Freezing one spin at a time: a lower bound for a 12-site piece of the triangular lattice in the attractive Hubbard model

The sites, with one orbital each, lie on a triangular grid:

   1       2
 3   4   5   6
   7   8   9  10  11
                12

The 20 nearest-neighbour bonds are 3–4–5–6, 7–8–9–10–11–12, 1–3, 1–4, 2–5, 2–6, 3–7, 4–7, 4–8, 5–8, 5–9, 6–9, 6–10 and 10–12. The Hamiltonian is H = −t Σ hᵢⱼ + U Σ nᵢ↑nᵢ↓, where hᵢⱼ = Σσ (c†ᵢσ cⱼσ + h.c.) hops along a bond. Here t = −1 and U = −2, so energies are in units of |t|.

We bound E₀, the lowest energy of this finite lattice model with 12 electrons, from below using only 12×12 matrices.

Bounds are rounded outwards (lower ones down, upper ones up), unless marked “about”. Gaps and percentages come from the printed numbers.

The one-electron levels are −2.124, −1.910, −1.650, −1.207, −1.165, −1, −0.134, 0.169, 0.774, 1.786, 2.683 and 3.777, so 12 free electrons close a shell below a gap of 0.866. Minimizing the one-body part and the interaction separately gives about −30.11. From above, the best determinant found gives −24.373 and a Lanczos vector of spin 0 over 853,776 determinants gives E₀ ≤ −25.032, a correlation energy of 0.659.

Every multiplet has a state with six electrons of each spin. Write H = H↑ + H↓, where H↑ has the up spins' one-body terms and half of the interaction. The down electrons don't move in H↑ (a Falicov–Kimball model), so its minimum is found by freezing them on six sites, lowering those by 1, and filling the lowest six levels. H↓ has the same minimum. There are 924 patterns, in 672 symmetry classes, and all were bounded in interval arithmetic in 0.03 s. These are the lowest eight and the highest two. A bond is cut if just one of its ends holds a frozen electron.

frozen on | equivalent patterns | bonds cut | moving electrons there | energy ≥
{3, 4, 5, 6, 10, 11} | 2 | 13 | 4.04 | −12.7479
{3, 4, 5, 6, 9, 11} | 2 | 13 | 4.08 | −12.7400
{3, 4, 5, 9, 10, 11} | 2 | 13 | 4.05 | −12.7272
{3, 4, 6, 8, 10, 11} | 2 | 14 | 4.02 | −12.7232
{3, 4, 5, 6, 8, 11} | 2 | 13 | 4.00 | −12.7084
{3, 4, 5, 6, 11, 12} | 1 | 13 | 3.94 | −12.7074
{3, 4, 6, 8, 9, 11} | 2 | 14 | 4.06 | −12.7067
{3, 4, 5, 8, 10, 11} | 2 | 13 | 3.95 | −12.7009
{1, 2, 7, 8, 9, 10} | 1 | 13 | 3.10 | −11.9242
{1, 2, 3, 7, 8, 9} | 1 | 10 | 3.12 | −11.9163

With {3, 4, 5, 6, 10, 11} frozen, the filled levels are −2.963, −2.465, −2.255, −1.909, −1.618 and −1.537, and the next is −0.574. Before rounding, the filled levels add up to the table's first energy, so E₀ ≥ 2×(−12.7479) = −25.4958. That closes 91% of the distance from −30.11 to the upper bound and leaves 70% of the correlation energy.

Nothing yet makes the frozen and the moving electrons share one density, as the two spins do at Sᶻ = 0 in any multiplet. Adding Σ wᵢ(nᵢ↑ − nᵢ↓) to H↑ and subtracting it from H↓ leaves H unchanged, and keeps the halves mirror images. A moving electron now pays wᵢ and a frozen one −wᵢ. The table gives mean densities per spin and site for the pattern above, each rounded on its own, and tuned values of w, with w₁ = 0.

equivalent sites | frozen | moving | trial state | w
1 | 0 | 0.28 | 0.34 | 0
2 | 0 | 0.28 | 0.33 | −0.05
3 | 1 | 0.66 | 0.57 | −0.16
4 | 1 | 0.71 | 0.66 | −0.27
5 | 1 | 0.66 | 0.56 | −0.19
6 | 1 | 0.64 | 0.55 | −0.19
7 | 0 | 0.25 | 0.30 | 0.03
8 | 0 | 0.38 | 0.51 | −0.14
9 | 0 | 0.39 | 0.48 | −0.13
10 | 1 | 0.62 | 0.55 | −0.17
11, 12 | 1/2 | 0.56 | 0.57 | −0.12

lowest patterns now | bonds cut | filled levels' sum ≥ | Σw over the pattern | energy ≥
{4, 5, 6, 7, 10, 11} | 13 | −13.5082 | −0.91 | −12.5982
{4, 5, 6, 7, 11, 12} | 13 | −13.4577 | −0.86 | −12.5977
{5, 6, 7, 8, 11, 12} | 12 | −13.3271 | −0.73 | −12.5971
{2, 3, 4, 8, 10, 11} | 14 | −13.5071 | −0.91 | −12.5971
{1, 5, 6, 8, 11, 12} | 13 | −13.3561 | −0.76 | −12.5961
{2, 3, 8, 10, 11, 12} | 11 | −13.3560 | −0.76 | −12.5960

So E₀ ≥ 2×(−12.5982) = −25.1964, and the gap shrinks by 65%, to 25% of the correlation energy. For other U and electron numbers N the same steps give:

U | N | a lowest pattern at w = 0 | bonds cut | E₀ ≥ | with tuned w | E₀ ≤ (determinant)
−4 | 12 | {3, 4, 5, 6, 9, 11} | 13 | −34.273 | −33.856 | −31.620
0.5 | 12 | {1, 2, 6, 7, 8, 9} | 11 | −16.839 | −16.637 | −16.570
2 | 12 | {1, 2, 7, 8, 9, 11} | 13 | −13.496 | −12.926 | −11.976
4 | 12 | {1, 2, 7, 8, 10, 11} | 13 | −10.273 | −9.701 | −6.905
8 | 12 | {1, 2, 5, 7, 10, 11} | 14 | −6.586 | −6.173 | −3.503
16 | 12 | {1, 2, 5, 7, 10, 11} | 14 | −3.591 | −3.420 | −1.751
−2 | 6 | {4, 8, 10} | 11 | −14.413 | −14.121 | −13.446
−2 | 8 | {4, 6, 8, 10} | 13 | −18.329 | −18.097 | −17.360
−2 | 10 | {3, 4, 5, 6, 10} | 13 | −22.172 | −21.830 | −21.129
−2 | 14 | {3, 4, 5, 6, 7, 10, 11} | 12 | −27.921 | −27.628 | −26.809
−2 | 16 | {1, 2, 4, 5, 7, 9, 11, 12} | 13 | −29.772 | −29.588 | −28.819
−2 | 18 | {1, 2, 3, 6, 7, 8, 9, 11, 12} | 12 | −30.827 | −30.524 | −30.128